Band bottom of a rectangular array of quantum dots with plane group p2mm

A particle in the infinite continuum has H = −∇²/(4π²) + V. The cell is spanned by perpendicular vectors of lengths 1 and 1.25. With centres in fractional coordinates, V = −1 in a disc of radius 0.18 centred at (1/2, 1/2); V = −0.5 in discs of radius 0.14 centred at (1/4, 1/4), (1/4, 3/4), (3/4, 1/4) and (3/4, 3/4); and V = 0 elsewhere. Bound its least energy E₀.

Bounds are rounded outwards (lower ones down, upper ones up), and each term in a sum's upper bound is rounded up. Percentage widths come from the printed numbers.

The discs fill f = π×0.18²/1.25 ≈ 0.08143 and 4×π×0.14²/1.25 ≈ 0.1970407 of the cell. So ⟨V⟩ ≈ −0.1799504, its variance is σ² ≈ 0.09831, and −1 ≤ E₀ ≤ −0.1799. Wave vectors are listed in the reciprocal basis, so exp(2πi G·r) is periodic for integers G = (h, j), and |G|² = h² + 0.64j². The ground state is periodic, and every wave but the constant has kinetic energy t = |G|² ≥ 0.64. Temple's bound fails, since 0.64 − 1 doesn't exceed ⟨V⟩. Capping all those t at 0.64 lowers H to 0.64 + V minus 0.64 times the projector on the constant. So E is a lower bound if 0.64 + V − E is positive, with harmonic mean at least 0.64. At E = −0.4927 that mean is 1/(0.08143/0.1327 + 0.1970407/0.6327 + 0.7215293/1.1327) ≈ 0.64018.

The Fourier coefficients are V(G) = Σ V f F S, where F = 2J₁(x)/x at x = 2π|G| × radius, and S is the mean of exp(−2πi G·r) over the centres. Let w sum |V(G)|² over a set of equivalent G, so that by Parseval the w total σ². Off the constant, H ≥ t − 1, so by the Schur complement any E below −0.36 with Σ w/(t − 1 − E) ≤ ⟨V⟩ − E is a lower bound. Try E = −0.4175, with F and w calculated from unrounded values:

G | count | t | x | F | S | w | w/(t − 0.5825) ≤
(0, 1) | 2 | 0.64 | 0.90, 0.70 | 0.901, 0.939 | −1, 0 | 0.0107683 | 0.18728
(1, 0) | 2 | 1 | 1.13, 0.88 | 0.848, 0.906 | −1, 0 | 0.009546 | 0.02287
(1, 1) | 4 | 1.64 | 1.45, 1.13 | 0.760, 0.850 | 1, 0 | 0.01531 | 0.01448
(0, 2) | 2 | 2.56 | 1.81, 1.41 | 0.643, 0.772 | 1, −1 | 0.00112 | 0.00057
(1, 2) | 4 | 3.56 | 2.13, 1.66 | 0.529, 0.693 | −1, 0 | 0.007426 | 0.00250
(2, 0) | 2 | 4 | 2.26, 1.76 | 0.483, 0.660 | 1, −1 | 0.00132 | 0.00039
(2, 1) | 4 | 4.64 | 2.44, 1.89 | 0.421, 0.614 | −1, 0 | 0.00469 | 0.00116
(0, 3) | 2 | 5.76 | 2.71, 2.11 | 0.322, 0.537 | −1, 0 | 0.00138 | 0.00027

The remaining 0.04675, or 48% of σ², has t ≥ 6.56 and adds at most 0.00783. The total, 0.23735, is under ⟨V⟩ − E ≥ 0.23754, so E₀ ≥ −0.4175, which beats −0.4927.

Now keep all waves below t = Λ, and write [g] for a function's matrix in them. Schur's bound subtracts ([V²] − [V]²)/(Λ − 1 − E) from [V]. Capping the kinetic energy at Λ replaces [V] by [1/(Λ + V − E)]⁻¹ − Λ + E, since a positive g is at least [1/g]⁻¹. Either way, E is a lower bound if t plus that matrix has no eigenvalue below E.

waves | Λ | Ritz (upper) | Schur | capped | width/(⟨V⟩ − E₀) | time
1 | 0.640 | −0.17 | −0.60 | −0.50 | 558% | 4 ms
9 | 2.56 | −0.225 | −0.283 | −0.269 | 74% | 4 ms
23 | 6.56 | −0.232 | −0.246 | −0.245 | 22% | 5 ms
71 | 18.6 | −0.2383 | −0.2403 | −0.2403 | 3.4% | 11 ms
199 | 51.6 | −0.23898 | −0.23934 | −0.23933 | 0.59% | 48 ms
603 | 153 | −0.239078 | −0.239149 | −0.239148 | 0.12% | 0.6 s

So −0.239148 ≤ E₀ ≤ −0.239078. The table's percentages take ⟨V⟩ − E₀ as 0.0591276. From 71 waves on, the width falls about as Λ^−1.6. The Ritz state has kinetic energy 0.077, and 22% and 19% of its weight in the two sets of discs, which fill 8.1% and 20%.

Second-order perturbation theory has Σw/t ≈ 0.01683 + 0.00955 + 0.00934 + 0.00044 + 0.00209 + 0.00033 + 0.00101 + 0.00024, plus at most 0.00713. Its energy, in [−0.2270, −0.2197], is provably too high.

At other strengths:

V scaled by | ⟨V⟩ | capped, one wave | E₀ from 199 waves
−1 | 0.1800 | 0.0939 | [0.14581, 0.14596]
0.25 | −0.0450 | −0.0568 | [−0.04795, −0.04792]
1 | −0.1800 | −0.4927 | [−0.23933, −0.23898]
4 | −0.7198 | −3.4232 | [−2.0307, −2.0225]